Lowest level of a polyomino of 14 squares with hard, attractive and free walls

· A B C D E
F G H I J ·
K · · L M N

In the union of these 14 unit squares, a particle has the energy ∫|∇ψ|² + ∮αψ², so that ∂ψ/∂n + αψ = 0 on the boundary. Here α = 0 (free, or Neumann) along the right of J; α = −1.5 along the bottom of K, the right of E and the bottom of E; and α = ∞ (hard, ψ = 0) on every other wall. Bound the lowest eigenvalue λ, in the continuum, and decide its sign. How does λ respond to a change of one wall?

Bounds are rounded outwards (lower ones down, upper ones up). Gaps come from the printed numbers.

Along a straight run of squares, the energy per unit probability is at least the lowest level of an interval with the same length and end coefficients.

direction | runs | length | α at the ends | level ≥
along x | ABCDE | 5 | −1.5, ∞ | −2.250
along x | FGHIJ | 5 | 0, ∞ | 0.098
along x | K | 1 | ∞, ∞ | 9.869
along x | LMN | 3 | ∞, ∞ | 1.096
along y | AG, BH | 2 | ∞, ∞ | 2.467
along y | CIL, DJM | 3 | ∞, ∞ | 1.096
along y | E | 1 | −1.5, ∞ | −1.659
along y | FK | 2 | −1.5, ∞ | −2.228
along y | N | 1 | ∞, ∞ | 9.869

No square's two runs are cheaper than E's, so slicing gives λ ≥ −3.909.

From above, try a piecewise bilinear ψ with these corner values:

 ·  0  0  0  0  0  0
 0  0  0  0  0  1 11
 0  0  0  0  0  0  0
 0  0  ·  0  0  0  0

Summed over A to N, ∫|∇ψ|² = (0 + 0 + 0 + 4 + 466 + 0 + 0 + 0 + 0 + 4 + 0 + 0 + 0 + 0)/6 = 79 and ∫ψ² = (0 + 0 + 0 + 4 + 532 + 0 + 0 + 0 + 0 + 4 + 0 + 0 + 0 + 0)/36 = 15. The integral of ψ² is 254/3 where α = −1.5. So λ ≤ −16/5 ≤ −3.200.

Hersch's method gives each shared edge its own number p, and adds p∫ψ² over that edge to the energy on one side and −p∫ψ² on the other, which changes nothing in total. Each square then separates into intervals with these Robin coefficients at their ends (α at walls), and λ is at least the lowest square's level. The table gives each interval's two coefficients and its ground state, with rounded constants and coordinates measured within the square, and adds up the exact levels, each rounded down.

square | x ends: ground state | y ends: ground state | level ≥
A | (∞, −2.53): sinh(2.50x) | (0.02, ∞): sin(1.58(1−y)) | −6.230 + 2.507 = −3.723
B | (2.53, −2.29): sinh(2.29x + 1.5) | (−0.44, ∞): sin(1.23(1−y)) | −5.234 + 1.503 = −3.731
C | (2.29, −2.18): sinh(2.18x + 1.8) | (−0.63, ∞): sin(1.02(1−y)) | −4.747 + 1.031 = −3.716
D | (2.18, −3.02): cosh(3.02x + 0.91) | (2.24, ∞): sin(2.34(1−y)) | −9.135 + 5.453 = −3.682
E | (3.02, −1.5): sinh(1.44x + 0.52) | (−1.5, ∞): sinh(1.29(1−y)) | −2.079 − 1.659 = −3.738
F | (∞, −3.2): sinh(3.19x) | (3.67, ∞): sin(2.54(1−y)) | −10.171 + 6.435 = −3.736
G | (3.2, −2.48): sinh(2.48x + 1.0) | (∞, −0.02): sin(1.56y) | −6.129 + 2.427 = −3.702
H | (2.48, −2.64): cosh(2.64x + 1.7) | (∞, 0.44): sin(1.81y) | −6.975 + 3.273 = −3.702
I | (2.64, −2.4): sinh(2.40x + 1.5) | (2.26, 0.63): sin(1.42y + 0.56) | −5.751 + 2.029 = −3.722
J | (2.4, 0): cos(1.13(1−x)) | (2.5, −2.24): sinh(2.24y + 1.4) | 1.278 − 5.005 = −3.727
K | (∞, ∞): sin(πx) | (−1.5, −3.67): cosh(3.68y − 0.43) | 9.869 − 13.551 = −3.682
L | (∞, −0.59): sin(1.06x) | (∞, −2.26): sinh(2.21y) | 1.133 − 4.866 = −3.733
M | (0.59, 3.69): sin(1.54(1−x) + 0.40) | (∞, −2.5): sinh(2.46y) | 2.374 − 6.072 = −3.698
N | (−3.69, ∞): sinh(3.69(1−x)) | (∞, ∞): sin(πy) | −13.582 + 9.869 = −3.713

Hence λ ≥ −3.738, set by E. Subdividing tightens this. Each row below uses the optimal p on its grid for the lower bound, and Rayleigh–Ritz with piecewise biquadratic functions for the upper one. The best trial state's kinetic energy is 6.62. Graded parts grow as 1:3:5:… from both ends.

parts per side | numbers p | functions | lower | upper | gap/kinetic energy | time
1 | 17 | 41 | −3.737 | −3.632 | 1.6% | 7 ms
2 equal | 90 | 195 | −3.724 | −3.679 | 0.68% | 20 ms
4 graded | 404 | 839 | −3.703 | −3.691 | 0.18% | 50 ms
8 graded | 1704 | 3471 | −3.6963 | −3.6932 | 0.047% | 0.2 s
16 graded | 6992 | 14111 | −3.69433 | −3.69352 | 0.012% | 0.8 s

The attraction pulls λ below zero, which the bilinear trial state is the first to prove.

With a single wall changed, the same two methods give these enclosures of λ, for seven of the 14 walls.

wall | α | lower | upper
right of J | 0 → ∞ | −3.619 | −3.596
bottom of E | −1.5 → 0 | 0.2942 | 0.2953
right of E | −1.5 → 0 | −0.3251 | −0.3210
bottom of K | −1.5 → 0 | −3.695 | −3.693
top of F | ∞ → 0 | −3.695 | −3.693
top of ABCDE | ∞ → 0 | −4.705 | −4.703
left of FK | ∞ → 0 | −3.695 | −3.693